Flux 0 or π in the spinless t–V model on the two-leg ladder

Spinless fermions move on an infinite one-dimensional lattice with sites A and B in each cell. Each cell's bonds, with the far end's cell offset in brackets, are of two types:
  α (legs): A–A(1), B–B(1), with t = 1
  β (rungs): A–B, with t = 1.5
Each site has three bonds.

  H = Σ_bonds [−t T_ij + V n_i n_j],

with T_ij = c†_i c_j + h.c. and n_i = c†_i c_i. Here V = −0.5. In a second model t has the opposite sign on B–B(1) and A–B, in every cell. Which has the lower ground-state energy per site e, at n = 1/6, 1/4, 1/2, 2/3 and 3/4 fermions per site?

Bounds are rounded outwards (lower ones down, upper ones up). Gaps come from the printed numbers.

Only the product of signs around a ring matters. The mean diagonal element of the k-th power of the matrix −t_ij sums closed walks of k steps. For k = 2 to 6 it is 4.25, 0, 38.0625, 0 and 385.765625 in the first model, and 4.25, 0, 20.0625, 0 and 102.265625 in the second, so rings of four sites tell them apart.

Lower bounds come from Anderson's argument. In a symmetry-averaged state equivalent terms have equal means, so one cell of H − μ Σ n_i has the same mean as any cluster operator h with the same total coefficient for each type of term. That mean is at least the lowest level of h over all particle numbers. All sites are equivalent. In the second model the symmetries may change signs of c, so within a type a hopping on a reversed bond counts with a minus sign. The coefficients are optimized on the sites A0 B0 A1 B1 A2 B2, and then on A0 B0 A1 B1 A2 B2 A3 B3 A4 B4 A5 B5 A6, in 3 s a point. Sites are named by position, so B1 is site B of cell 1. Upper bounds are from matrix-product states of bond dimension up to 56. The gap between the two is given relative to the energy that the upper bound gains over uncorrelated sites, filled at random.

For the first model at n = 1/2, with sites numbered from 1 as listed, the coefficients on six sites, at μ = −0.53, round to
  h = −2(T_13 + T_24 + T_35 + T_46)/4 − 0.67(T_12 + T_56)/2 − 0.83 T_34 − (n_1 n_3 + n_2 n_4 + n_3 n_5 + n_4 n_6)/4 − 0.02(n_1 n_2 + n_5 n_6)/2 − 0.48 n_3 n_4 + 0.23(n_1 + n_2 + n_5 + n_6)/4 + 0.83(n_3 + n_4)/2.
With 0, 1, 2, … fermions the lowest levels are about 0.00, −1.06, −1.41, −1.562, −1.556, −1.35, −0.44. The proved minimum gives e ≥ [−1.5618 − 0.53]/2 = −1.0459.

For the second, the coefficients on six sites, at μ = −0.75, round to
  h = −(T_13 + T_35)/2 + (T_24 + T_46)/2 + 0.002(T_12 + T_56)/2 + 1.498 T_34 − 0.5(n_1 n_3 + n_3 n_5)/2 − 0.5(n_2 n_4 + n_4 n_6)/2 − 0.012(n_1 n_2 + n_5 n_6)/2 − 0.488 n_3 n_4 + 0.256(n_1 + n_5)/2 + 0.256(n_2 + n_6)/2 + 0.494 n_3 + 0.494 n_4.
The levels are about 0.00, −1.34, −1.568, −1.569, −1.568, −1.34, 0.00. The proved minimum gives e ≥ [−1.5687 − 0.75]/2 ≥ −1.1594. A separate certificate, not shown, has less rounded coefficients, and its own minimum over all particle numbers gives −1.1592.

The table's other lower bounds, including all those on 13 sites, come from separate certificates that are not shown. Unless stated otherwise, what follows uses the better lower bound in each row.
n | model | lower bound, 6 sites | lower bound, 13 sites | upper bound | uncorrelated sites | gap
1/6 | first | −0.5834 | −0.5400 | −0.5304 | −0.0208 | 1.9%
1/6 | second | −0.4332 | −0.4262 | −0.4166 | −0.0208 | 2.4%
1/4 | first | −0.7453 | −0.7243 | −0.7129 | −0.0469 | 1.7%
1/4 | second | −0.6497 | −0.6252 | −0.6140 | −0.0469 | 2.0%
1/2 | first | −1.0459 | −0.9909 | −0.9784 | −0.1875 | 1.6%
1/2 | second | −1.1592 | −1.1465 | −1.1454 | −0.1875 | 0.11%
2/3 | first | −1.1269 | −1.0859 | −1.0743 | −0.3333 | 1.6%
2/3 | second | −1.1026 | −1.0669 | −1.0500 | −0.3333 | 2.4%
3/4 | first | −1.1203 | −1.0993 | −1.0879 | −0.4219 | 1.7%
3/4 | second | −1.0247 | −1.0002 | −0.9890 | −0.4219 | 2.0%

The second energy minus the first lies, at
  n = 1/6: between −0.4262 + 0.5304 = 0.1042 and −0.4166 + 0.5400 = 0.1234, so the first model is lower.
  n = 1/4: between −0.6252 + 0.7129 = 0.0877 and −0.6140 + 0.7243 = 0.1103, so the first model is lower.
  n = 1/2: between −1.1465 + 0.9784 = −0.1681 and −1.1454 + 0.9909 = −0.1545, so the second model is lower.
  n = 2/3: between −1.0669 + 1.0743 = 0.0074 and −1.0500 + 1.0859 = 0.0359, so the first model is lower.
  n = 3/4: between −1.0002 + 1.0879 = 0.0877 and −0.9890 + 1.0993 = 0.1103, so the first model is lower.
The 6-site bounds already decide n = 1/6, 1/4, 1/2 and 3/4. By continuity the two energies cross between n = 1/4 and 1/2, and between n = 1/2 and 2/3.